Ground-state phase diagram of the 4-state Potts model on the bcc lattice

The infinite bcc lattice consists of the integer points (x, y, z) with all three coordinates even or all odd, with metric R² = x² + y² + z². Each site has one of 4 colours s, and H = Σ J δ(sᵢ, sⱼ), counting each pair once, with couplings labelled by symmetry class.

class | R² | example | pairs per site
1 | 3 | (0,0,0) to (1,1,1) | 4
3 | 8 | (0,0,0) to (2,2,0) | 6
5 | 12 | (0,0,0) to (2,2,2) | 4

Bound the ground-state energy per site, E₀, for all real J₁, J₃ and J₅.

With spatial averages P = ⟨δ(sᵢ, sⱼ)⟩, the energy per site is E = 4J₁P₁ + 6J₃P₃ + 4J₅P₅. An inequality that holds in every state of a small cluster can be averaged over all the cluster's symmetry images. That makes it a linear constraint on these moments in any configuration, periodic or not. Below, a, b, c, … are the values on a cluster's sites, in order, and brackets give the classes of their pairs.

On the straight row a (0,0,0), b (1,1,1), c (2,2,2) [ab, bc in class 1; ac in 5], weights 1, −1, 1 give ⟨Σ N²⟩ = 3 − 4P₁ + 2P₅ ≥ 1, or L₁ = 1 − 2P₁ + P₅ ≥ 0. Here N is the total weight of the sites of one colour, and 4 integers with a given sum have the least Σ N² when as equal as possible.
On the centred tetrahedron a (0,0,0), b (2,2,0), c (1,1,1), d (2,0,2), e (0,2,2) [ac, bc, cd, ce in 1; ab, ad, ae, bd, be, de in 3], unit weights give ⟨Σ N²⟩ = 5 + 8P₁ + 12P₃ ≥ 4+1+1+1, or L₂ = −1 + 4P₁ + 6P₃ ≥ 0.
On the sites of L₂, weights 1, 1, −1, 1, 1 give ⟨Σ N²⟩ = 5 − 8P₁ + 12P₃ ≥ 1+1+1, or L₃ = 1 − 4P₁ + 6P₃ ≥ 0.
On the sites of L₂, weights 1, 1, −2, 1, 1 give ⟨Σ N²⟩ = 8 − 16P₁ + 12P₃ ≥ 1+1, or L₄ = 3 − 8P₁ + 6P₃ ≥ 0.
On a (0,0,0), b (2,2,0), c (1,−1,1), d (−1,1,1), e (0,0,2) [ac, ad, ce, de in 1; ae in a further class 2, with R² = 4; ab, cd in 3; bc, bd in a further class 4, with R² = 11; be in 5], weights −1, 1, 1, 1, −1 give ⟨Σ N²⟩ = 5 − 8P₁ − 2P₅ + 2P₂ + 4P₄ ≥ 1, or 2 − 4P₁ − P₅ + P₂ + 2P₄ ≥ 0. On a (0,0,0), b (2,0,0), c (0,2,0), d (1,−1,1), e (−1,1,1), f (1,1,1), g (0,0,2) [ad, ae, af, bd, bf, ce, cf, dg, eg, fg in 1; ab, ac, ag, df, ef in 2; bc, bg, cg, de in 3; be, cd in 4], weights 1, 1, 1, −1, −1, −1, 1 give ⟨Σ N²⟩ = 7 − 20P₁ + 8P₃ + 10P₂ − 4P₄ ≥ 1, or 3 − 10P₁ + 4P₃ + 5P₂ − 2P₄ ≥ 0. On a (0,0,0), b (2,0,0), c (0,2,0), d (2,2,0), e (0,0,2), f (2,0,2), g (0,2,2) [ab, ac, ae, bd, bf, cd, cg, ef, eg in 2; ad, af, ag, bc, be, ce, df, dg, fg in 3; bg, cf, de in 5], weights 1, −1, −1, 1, −1, 1, 1 give ⟨Σ N²⟩ = 7 + 18P₃ − 6P₅ − 18P₂ ≥ 1, or 1 + 3P₃ − P₅ − 3P₂ ≥ 0. Adding these three with weights 1, 1 and 2 cancels P₂ and P₄ and leaves L₅ = 7 − 14P₁ + 10P₃ − 3P₅ ≥ 0.
On a (−1,−1,−1), b (0,0,0), c (2,0,0), d (0,2,0), e (1,1,1), f (0,0,2) [ab, be, ce, de, ef in 1; bc, bd, bf in 2; cd, cf, df in 3; ac, ad, af in 4; ae in 5], weights 1, −1, 1, 1, −1, 1 give ⟨Σ N²⟩ = 6 − 6P₁ + 6P₃ − 2P₅ − 6P₂ + 6P₄ ≥ 1+1, or 2 − 3P₁ + 3P₃ − P₅ − 3P₂ + 3P₄ ≥ 0. On a (0,0,0), b (2,0,0), c (0,2,0), d (1,−1,1), e (−1,1,1), f (1,1,1), g (0,0,2) [ad, ae, af, bd, bf, ce, cf, dg, eg, fg in 1; ab, ac, ag, df, ef in 2; bc, bg, cg, de in 3; be, cd in 4], weights 1, 1, 1, −1, −1, −1, 1 give ⟨Σ N²⟩ = 7 − 20P₁ + 8P₃ + 10P₂ − 4P₄ ≥ 1, or 3 − 10P₁ + 4P₃ + 5P₂ − 2P₄ ≥ 0. On a (0,0,0), b (2,0,0), c (0,2,0), d (2,2,0), e (0,0,2), f (2,0,2), g (0,2,2) [ab, ac, ae, bd, bf, cd, cg, ef, eg in 2; ad, af, ag, bc, be, ce, df, dg, fg in 3; bg, cf, de in 5], weights 1, −1, −1, 1, −1, 1, 1 give ⟨Σ N²⟩ = 7 + 18P₃ − 6P₅ − 18P₂ ≥ 1, or 1 + 3P₃ − P₅ − 3P₂ ≥ 0. Adding these three with weights 2, 3 and 3 cancels P₂ and P₄ and leaves L₆ = 16 − 36P₁ + 27P₃ − 5P₅ ≥ 0.
On the tetrahedron a (−1,−1,−1), b (2,0,0), c (0,2,0), d (1,1,1) [bd, cd in 1; bc in 3; ab, ac in 4; ad in 5], weights 1, 1, 1, −1 give ⟨Σ N²⟩ = 4 − 4P₁ + 2P₃ − 2P₅ + 4P₄ ≥ 1+1, or 1 − 2P₁ + P₃ − P₅ + 2P₄ ≥ 0. On a (0,0,0), b (2,0,0), c (0,2,0), d (1,−1,1), e (−1,1,1), f (1,1,1), g (0,0,2) [ad, ae, af, bd, bf, ce, cf, dg, eg, fg in 1; ab, ac, ag, df, ef in 2; bc, bg, cg, de in 3; be, cd in 4], weights 1, 1, 1, −1, −1, −1, 1 give ⟨Σ N²⟩ = 7 − 20P₁ + 8P₃ + 10P₂ − 4P₄ ≥ 1, or 3 − 10P₁ + 4P₃ + 5P₂ − 2P₄ ≥ 0. On a (0,0,0), b (2,0,0), c (0,2,0), d (2,2,0), e (0,0,2), f (2,0,2), g (0,2,2) [ab, ac, ae, bd, bf, cd, cg, ef, eg in 2; ad, af, ag, bc, be, ce, df, dg, fg in 3; bg, cf, de in 5], weights 1, −1, −1, 1, −1, 1, 1 give ⟨Σ N²⟩ = 7 + 18P₃ − 6P₅ − 18P₂ ≥ 1, or 1 + 3P₃ − P₅ − 3P₂ ≥ 0. Adding these three with weights 3, 3 and 5 cancels P₂ and P₄ and leaves L₇ = 17 − 36P₁ + 30P₃ − 8P₅ ≥ 0.
On a (1,1,−1), b (0,0,0), c (2,2,0), d (3,−1,1), e (0,0,2) [ab, ac in 1; be in 2; bc in 3; ae, bd, cd, de in 4; ad, ce in 5], weights −1, 1, 1, 1, −1 give ⟨Σ N²⟩ = 5 − 4P₁ + 2P₃ − 4P₅ − 2P₂ + 4P₄ ≥ 1, or 2 − 2P₁ + P₃ − 2P₅ − P₂ + 2P₄ ≥ 0. On a (0,0,0), b (2,0,0), c (0,2,0), d (1,−1,1), e (−1,1,1), f (1,1,1), g (0,0,2) [ad, ae, af, bd, bf, ce, cf, dg, eg, fg in 1; ab, ac, ag, df, ef in 2; bc, bg, cg, de in 3; be, cd in 4], weights 1, 1, 1, −1, −1, −1, 1 give ⟨Σ N²⟩ = 7 − 20P₁ + 8P₃ + 10P₂ − 4P₄ ≥ 1, or 3 − 10P₁ + 4P₃ + 5P₂ − 2P₄ ≥ 0. On a (0,0,0), b (2,0,0), c (0,2,0), d (2,2,0), e (0,0,2), f (2,0,2), g (0,2,2) [ab, ac, ae, bd, bf, cd, cg, ef, eg in 2; ad, af, ag, bc, be, ce, df, dg, fg in 3; bg, cf, de in 5], weights 1, −1, −1, 1, −1, 1, 1 give ⟨Σ N²⟩ = 7 + 18P₃ − 6P₅ − 18P₂ ≥ 1, or 1 + 3P₃ − P₅ − 3P₂ ≥ 0. Adding these three with weights 3, 3 and 4 cancels P₂ and P₄ and leaves L₈ = 19 − 36P₁ + 27P₃ − 10P₅ ≥ 0.
On a (−1,−1,−1), b (2,0,0), c (0,2,0), d (1,1,1), e (0,0,2) [bd, cd, de in 1; bc, be, ce in 3; ab, ac, ae in 4; ad in 5], weights 1, 1, 1, −2, 1 give ⟨Σ N²⟩ = 8 − 12P₁ + 6P₃ − 4P₅ + 6P₄ ≥ 1+1, or 3 − 6P₁ + 3P₃ − 2P₅ + 3P₄ ≥ 0. On a (0,0,0), b (2,0,0), c (0,2,0), d (1,−1,1), e (−1,1,1), f (1,1,1), g (0,0,2) [ad, ae, af, bd, bf, ce, cf, dg, eg, fg in 1; ab, ac, ag, df, ef in 2; bc, bg, cg, de in 3; be, cd in 4], weights 1, 1, 1, −1, −1, −1, 1 give ⟨Σ N²⟩ = 7 − 20P₁ + 8P₃ + 10P₂ − 4P₄ ≥ 1, or 3 − 10P₁ + 4P₃ + 5P₂ − 2P₄ ≥ 0. On a (0,0,0), b (2,0,0), c (0,2,0), d (2,2,0), e (0,0,2), f (2,0,2), g (0,2,2) [ab, ac, ae, bd, bf, cd, cg, ef, eg in 2; ad, af, ag, bc, be, ce, df, dg, fg in 3; bg, cf, de in 5], weights 1, −1, −1, 1, −1, 1, 1 give ⟨Σ N²⟩ = 7 + 18P₃ − 6P₅ − 18P₂ ≥ 1, or 1 + 3P₃ − P₅ − 3P₂ ≥ 0. Adding these three with weights 2, 3 and 5 cancels P₂ and P₄ and leaves L₉ = 20 − 42P₁ + 33P₃ − 9P₅ ≥ 0.
On a (1,1,−1), b (0,0,0), c (2,0,0), d (0,2,0), e (1,−1,1), f (−1,1,1), g (0,0,2), k (2,2,2), with [ab] for δ(a, b), add these lines, whose means follow the arrows:
  2([ab] + [be] + [bf]) + [ac] + [ad] + [ce] + [df] + [eg] + [fg] → 12P₁
  [ae] + [af] + [cd] + [cg] + [ck] + [dg] + [dk] + [ef] + [gk] → 9P₃
  −3[bk] → −3P₅
  [ag] + [cf] + [de] − ([ak] + [ek] + [fk]) → 0, in class 4
Over 4⁸ states the least sum is 0, so L₁₀ = 4P₁ + 3P₃ − P₅ ≥ 0.

These, with the obvious P₁ ≥ 0, 1 − P₃ ≥ 0, P₅ ≥ 0 and 1 − P₅ ≥ 0, enclose a polytope with 15 vertices. As E is linear, its least value at a vertex bounds E₀ from below.

vertex | k with Lₖ = 0 | P₁ | P₃ | P₅ | E
I | 1, 5, 8 | 1 | 1 | 1 | 4J₁ + 6J₃ + 4J₅
II | – | 0 | 1 | 1 | 6J₃ + 4J₅
III | 3, 4, 6, 7, 9 | 1/2 | 1/6 | 1/2 | 2J₁ + J₃ + 2J₅
IV | 1, 4, 5, 6 | 3/4 | 1/2 | 1/2 | 3J₁ + 3J₃ + 2J₅
V | 1 | 1/2 | 1 | 0 | 2J₁ + 6J₃
VI | 2, 3, 7, 8, 10 | 1/4 | 0 | 1 | J₁ + 4J₅
VII | – | 0 | 1 | 0 | 6J₃
VIII | 10 | 0 | 1/3 | 1 | 2J₃ + 4J₅
IX | 2, 10 | 0 | 1/6 | 1/2 | J₃ + 2J₅
X | 2, 3 | 1/4 | 0 | 0 | J₁
XI | 2 | 0 | 1/6 | 0 | J₃
XII | 1, 3, 4 | 1/2 | 1/6 | 0 | 2J₁ + J₃
XIII | 5, 6, 9 | 35/57 | 1/3 | 11/19 | (140J₁ + 114J₃ + 132J₅)/57
XIV | 5, 8, 9 | 29/48 | 1/3 | 5/8 | (29J₁ + 24J₃ + 30J₅)/12
XV | 7, 8, 9 | 29/60 | 1/5 | 7/10 | (29J₁ + 18J₃ + 42J₅)/15

Periodic structures realize these:
I: colour 1 everywhere.
II: colour 1 where x ≡ 0 mod 2; otherwise colour 2 (2-site cell).
III: colour 1 where x − z ≡ 0 mod 3; colour 2 for 1; otherwise colour 3 (3-site cell).
IV: colour 1 where x − z ≡ 0, 2 mod 8; otherwise colour 2 (4-site cell).
V: colour 1 where x + y + z ≡ 0, 1 mod 4; otherwise colour 2 (4-site cell).
VI: colour 1 at (0,0,0); colour 2 at (0,2,0); colour 3 at (0,0,2); otherwise colour 4, with periods (1,1,1), (−1,3,−1), (−1,−1,3) (4-site cell).
VII: colour 1 where x + y + z ≡ 0 mod 4; colour 2 for 2; colour 3 for 1; otherwise colour 4 (4-site cell).
VIII: colour 1 at (0,0,0); colour 2 at (1,1,1); colour 3 at (0,0,2); otherwise colour 4, with periods (0,2,0), (2,0,2), (2,0,−2) (4-site cell).
IX: colour 1 where 3x − z ≡ 0 mod 8; colour 2 for 2; colour 3 for 4; otherwise colour 4 (4-site cell).
X: colour 1 at (0,0,0), (1,3,1); colour 2 at (0,0,2), (1,3,3); colour 3 at (1,1,1), (0,2,2); otherwise colour 4, with periods (2,0,0), (0,4,0), (0,0,4) (8-site cell).
XI: colour 1 where 3x − z ≡ 0, 6 mod 16; colour 2 for 4, 10; colour 3 for 8, 14; otherwise colour 4 (8-site cell).
XII: colour 1 where 5x − z ≡ 0, 2, 6, 20 mod 24; colour 2 for 4, 8, 10, 14; otherwise colour 3 (12-site cell).

No structure was found for XIII, XIV or XV, so the bounds do not meet everywhere. At J₁ = −38, J₃ = 20, J₅ = −9, for example, XV and VI give −224/3 ≤ E₀ ≤ −74, a gap of 0.34% of the range of the realized vertices' energies, −74 to 120. A realized vertex is a ground state wherever no adjacent vertex (in brackets) is lower, for example:
VI: J₁ + 2J₃ ≥ 0 (I), J₁ + J₃ ≥ 2J₅ (III), 2J₃ ≥ J₁ (VIII), J₃ ≥ J₁ + 2J₅ (IX), J₅ ≤ 0 (X), 7J₁ + 9J₃ ≥ 9J₅ (XV).
VII: J₅ ≥ 0 (II), J₁ ≥ 0 (V), J₃ ≤ 0 (XI).
VIII: J₃ ≥ 0 (II), J₁ ≥ 2J₃ (VI), J₃ + 2J₅ ≤ 0 (IX).
IX: J₁ + 2J₅ ≥ J₃ (VI), J₃ + 2J₅ ≥ 0 (VIII), J₅ ≤ 0 (XI).
X: J₅ ≥ 0 (VI), J₃ ≥ J₁ (XI), J₁ + J₃ ≥ 0 (XII).
XI: J₃ ≥ 0 (VII), J₅ ≥ 0 (IX), J₁ ≥ J₃ (X).
XII: J₅ ≥ 0 (III), J₁ + 2J₃ + 2J₅ ≥ 0 (IV), J₃ ≥ 0 (V), J₁ + J₃ ≤ 0 (X).

The last table starts from the box in which each moment has its own range, and admits the Lₖ by cluster size. It counts the region's vertices and those that a structure realizes. The searches whose results were kept took 1 s.

inequalities | vertices | realized | relative volume
none | 8 | 3 | 1.70
up to 3 sites | 8 | 4 | 1.28
up to 5 sites | 11 | 8 | 1.04
up to 7 sites | 14 | 10 | 1.01
up to 8 sites | 15 | 12 | 1.00